Li²⁺ in an octant of a ball: local-energy bounds

In atomic units, H = −½∇² − 3/r acts in the 3D continuum region r < 6, 0 < θ < π/2, 0 < φ < π/2, with ψ = 0 at r = 6 and ψ = 0 on the flat part of the boundary. Bound E, the second level with the angular factor sin²θ cos θ sin 2φ, from both sides. Levels are counted within that sector.

Bounds, including intermediate ones, are rounded outwards (lower ones down, upper ones up). Gaps and shortfalls come from the printed numbers.

Removing the wall at r = 6 lowers every level, to the Coulomb level n = 3 + 2 = 5, so E ≥ −3²/(2·5²) = −0.1800. A share 0.43 of the kinetic energy holds −3/r above its level n = 4, −(9/32)/0.43. The other 0.57 sees the empty cavity, whose second level exceeds 1.507, so E ≥ 0.57·1.507 − (9/32)/0.43 ≥ 0.2049. The tangent 3/r ≤ (115/32)/r² + 72/115 turns the empty cavity's Bessel order 7/2 into 9/4. That function's second positive zero exceeds 8.757, so E ≥ 8.757²/72 − 72/115 ≥ 0.4389.

The angular factor is an eigenfunction of the angular Laplacian with eigenvalue −12. Put r = 6x and write the radial function as r³ f(x). On 0 < x < 1,
  Hf = [−x f″ − 8f′ − 36f]/(72x).
The boundary condition is f(1) = 0. Any such f with one simple node and a bounded local energy e = Hf/f is the second eigenfunction of H − e, with eigenvalue 0, so E lies between the extremes of e. The node is put at x = 11/18. For e to stay finite, f needs f′(0) = −(9/2)f(0) (the cusp), f″(1) = −8f′(1) and f″(11/18) = −(144/11)f′(11/18).

The simplest choice is f = 779966 − 3509847x + 5825314x² − 4296096x³ + 1245861x⁴ − 45198x⁵ = (1 − x)(11 − 18x)(70906 − 132143x + 65169x² − 2511x³). Then e = (54290 − 60984x + 2511x²)/(141812 − 264286x + 130338x² − 5022x³), which is least at x = 1 and greatest near x = 0.72, so −1.48 ≤ E ≤ 0.68.

Degree 6 allows:
  f = (1 − x)(11 − 18x)(6050 − 11275x + 3959x² + 3261x³ − 1848x⁴) = 66550 − 299475x + 479424x² − 281890x³ − 43635x⁴ + 112290x⁵ − 33264x⁶,
  f′ = −299475 + 958848x − 845670x² − 174540x³ + 561450x⁴ − 199584x⁵,
  f″ = 958848 − 1691340x − 523620x² + 2245800x³ − 997920x⁴,
  72x·Hf = 2151468x − 8802564x² + 12067980x³ − 5166540x⁴ − 1447848x⁵ + 1197504x⁶,
  e = (16299 − 23716x + 2229x² + 5544x³)/(36300 − 67650x + 23754x² + 19566x³ − 11088x⁴).
Expand both polynomials in x^j(1 − x)^(4 − j):
j | numerator | denominator | ratio
0 | 16299 | 36300 | 0.449
1 | 41480 | 77550 | 0.535
2 | 28875 | 38604 | 0.748
3 | 4050 | 9324 | 0.434
4 | 356 | 882 | 0.404
The denominators are positive, so f has no other zero and e is a weighted mean of the ratios. Rows 4 and 2, rounded outwards, prove 0.403 ≤ E ≤ 0.748. Subdivision sharpens that to 0.403 ≤ E ≤ 0.582, with e least at x = 1.

Degree 8 does better:
  f = (1 − x)(11 − 18x)(6050 − 11275x + 1517x² + 10709x³ − 9778x⁴ + 3284x⁵ − 360x⁶) = 66550 − 299475x + 452562x² − 129144x³ − 390813x⁴ + 512448x⁵ − 275200x⁶ + 69552x⁷ − 6480x⁸,
  f′ = −299475 + 905124x − 387432x² − 1563252x³ + 2562240x⁴ − 1651200x⁵ + 486864x⁶ − 51840x⁷,
  f″ = 905124 − 774864x − 4689756x² + 10248960x³ − 8256000x⁴ + 2921184x⁵ − 362880x⁶,
  72x·Hf = 2634984x − 12417912x² + 21844956x³ − 16677612x⁴ + 3017472x⁵ + 3091104x⁶ − 1726272x⁷ + 233280x⁸,
  e = (19962 − 41448x + 23555x² + 3578x³ − 6252x⁴ + 1080x⁵)/(36300 − 67650x + 9102x² + 64254x³ − 58668x⁴ + 19704x⁵ − 2160x⁶).
Expand both polynomials in x^j(1 − x)^(6 − j):
j | numerator | denominator | ratio
0 | 19962 | 36300 | 0.5499
1 | 78324 | 150150 | 0.5216
2 | 115745 | 215352 | 0.5375
3 | 82558 | 150162 | 0.5498
4 | 30762 | 56706 | 0.5425
5 | 6062 | 11088 | 0.5467
6 | 475 | 882 | 0.5385
Rows 1 and 0, rounded outwards, prove 0.5216 ≤ E ≤ 0.5500. Subdivision sharpens that to 0.5348 ≤ E ≤ 0.5500, with e least near x = 0.30.

The next level in the sector is Δ ≈ 0.980 higher. Polynomials that share a numerical solution's node, near x = 0.6102, are fitted to flatten e about its energy. Checked exactly, they give:
degree | lower | upper | gap/Δ | seconds
7 | 0.5371 | 0.5429 | 0.0059 | 0.01
9 | 0.53943 | 0.53978 | 3.6e-4 | 0.02
11 | 0.5396099 | 0.5396185 | 8.8e-6 | 0.02
13 | 0.53961440 | 0.53961453 | 1.3e-7 | 0.03

At E ≈ 0.5396 the eigenfunction's series begins 1 − 4.5x + 6.84x² − 2.38x³ − 4.09x⁴ + 4.00x⁵, and f/66550 begins 1 − 4.5x + 6.80x² − 1.94x³ − 5.87x⁴ + 7.70x⁵. The printed f of degree 8 has ⟨r⟩ ≈ 3.496, against 3.498 for the eigenfunction (both uncertified). Its bounds are 0.016 Δ apart, while its mean energy is only 5.0e-6 Δ below E (from unrounded values). With the node held at 11/18, the fit of degree 13 gives only 0.5353 ≤ E ≤ 0.5451, a gap of 0.010 Δ. The comparison bounds fall short of the best upper bound by 0.73 Δ (free atom), 0.34 Δ (shared kinetic energy) and 0.10 Δ (inverse-square tangent).

Local-energy bounds on the same level as the outer wall moves:
outer wall's r | lower | upper
4.2 | 1.71069 | 1.71070
5.4 | 0.79008 | 0.79009
6 | 0.53961 | 0.53962
7.8 | 0.13839 | 0.13840